A Landau-level droplet of six spin-polarized fermions at L = 46 with inverse-square repulsion: bounds from smaller clusters

Six spin-polarized fermions in the plane are restricted to one Landau level, with orbitals of angular momentum 0, 1, 2, … and total angular momentum L = 46, which leaves 1,360 states. A pair of relative angular momentum m (odd) has the energy V_m = 1/m, which is 1/r² in the lowest level, scaled. Bound the least interaction energy E.

Bounds are rounded outwards (lower ones down, upper ones up), the certificate's constant down, and the first term of each S(x) up. Gaps come from the printed numbers.

The energy is Σ V_m n_m, where n_m ≥ 0 is the mean number of pairs with that m, so conditions on the n_m bound it from below. The m of the 15 pairs sum to 6/2 times the part of L that isn't in the centre of mass, so Σ m n_m ≤ 6·46/2 = 138, a mean m ≤ 46/5. The optimum, on the convex hull of V_m, is n₉ = 13.5 and n₁₁ = 1.5, with V₉ = 1/9 and V₁₁ = 1/11, so E ≥ 13.5·(1/9) + 1.5·(1/11) → 1.63.

The guiding-centre structure factor at wave number √x is a mean square. Averaged over directions, that says S(x) = 3 exp(x/2) + Σ n_m L_m(x) ≥ 0, with Laguerre's L_m. With the first term rounded up, that optimum has S(0.4) ≈ 3.67 + 13.5·(−0.492) + 1.5·(−0.445) ≈ −3.6. Imposing it at 19 points up to x = 5 gives 2.22, at n₅ ≈ 8.81, n₇ ≈ 1.13 and n₁₇ ≈ 5.06 (rounded afterwards). The rounded certificate is V_m ≥ 0.3273 − 0.0148 m + 0.177 L_m(0.4) for m = 1, 3, …, 45, so E ≥ 15·0.3273 − 0.0148·138 − 0.177·3.67 ≥ 2.21. The unrounded certificate, which isn't printed, proves the stronger 2.22.

Clusters give another bound. Let e_k(M) be the least energy of k particles with angular momentum M. Any k of the six have the same energy per pair as the whole, and a mean internal M ≤ 46(k − 1)/5, so the lower convex hull of e_k over all M ≤ 46 bounds that energy. Only M near the mean are listed, but the hull also takes in the others, bounded by diagonalization or by the hull for k − 1.
k = 3, mean M ≤ 92/5: for M = 14 to 23, e₃ ≥ 0.5452, 0.4305, 0.4305, 0.4269, 0.3541, 0.3541, 0.3525, 0.3007, 0.3007, 0.2997. The hull rests on M = 18 and 21, so E ≥ (15/3)·[(13/15)·0.3541 + (2/15)·0.3007] ≥ 1.73.
k = 4, mean M ≤ 138/5: for M = 23 to 32, e₄ ≥ 1.026, 1.0003, 0.9858, 0.8515, 0.8515, 0.836, 0.8281, 0.7266, 0.7266, 0.7149. The hull rests on M = 26 and 30, so E ≥ (15/6)·[(3/5)·0.8515 + (2/5)·0.7266] ≥ 2.00.
k = 5, mean M ≤ 184/5: for M = 32 to 41, e₅ ≥ 1.8474, 1.793, 1.7016, 1.6082, 1.6082, 1.5666, 1.5063, 1.5063, 1.3897, 1.3897. The hull rests on M = 35 and 40, so E ≥ (15/10)·[(16/25)·1.6082 + (9/25)·1.3897] ≥ 2.29.

From above, the best single configuration, in the orbitals 0, 7, 8, 9, 10, 12, has n₁, n₃, …, n₁₅ ≈ 1.24, 2.67, 3.04, 1.67, 0.95, 0.87, 0.95, 1.21 and, from all its unrounded n_m, E ≤ 3.45. Diagonalization gives 0.01, 3.62, 2.74, 1.75, 1.30, 1.13, 1.09, 1.05 and E ≤ 2.55, with one unit of L in the centre of mass.
bound | largest matrix | E ≥ | gap/2.55 | time
pairs | 1 | 1.63 | 36% | –
pairs and S(x) | 1 | 2.22 | 13% | 20 ms
k = 3 | 44 | 1.73 | 32% | 10 ms
k = 4 | 351 | 2.00 | 22% | 0.1 s
k = 5 | 1226 | 2.29 | 10% | 1 s

For L = 43 to 48, the best of these methods, rerun at each L, put E in [2.46, 2.97], [2.39, 2.88], [2.34, 2.55], [2.29, 2.55], [2.24, 2.52], [2.18, 2.47].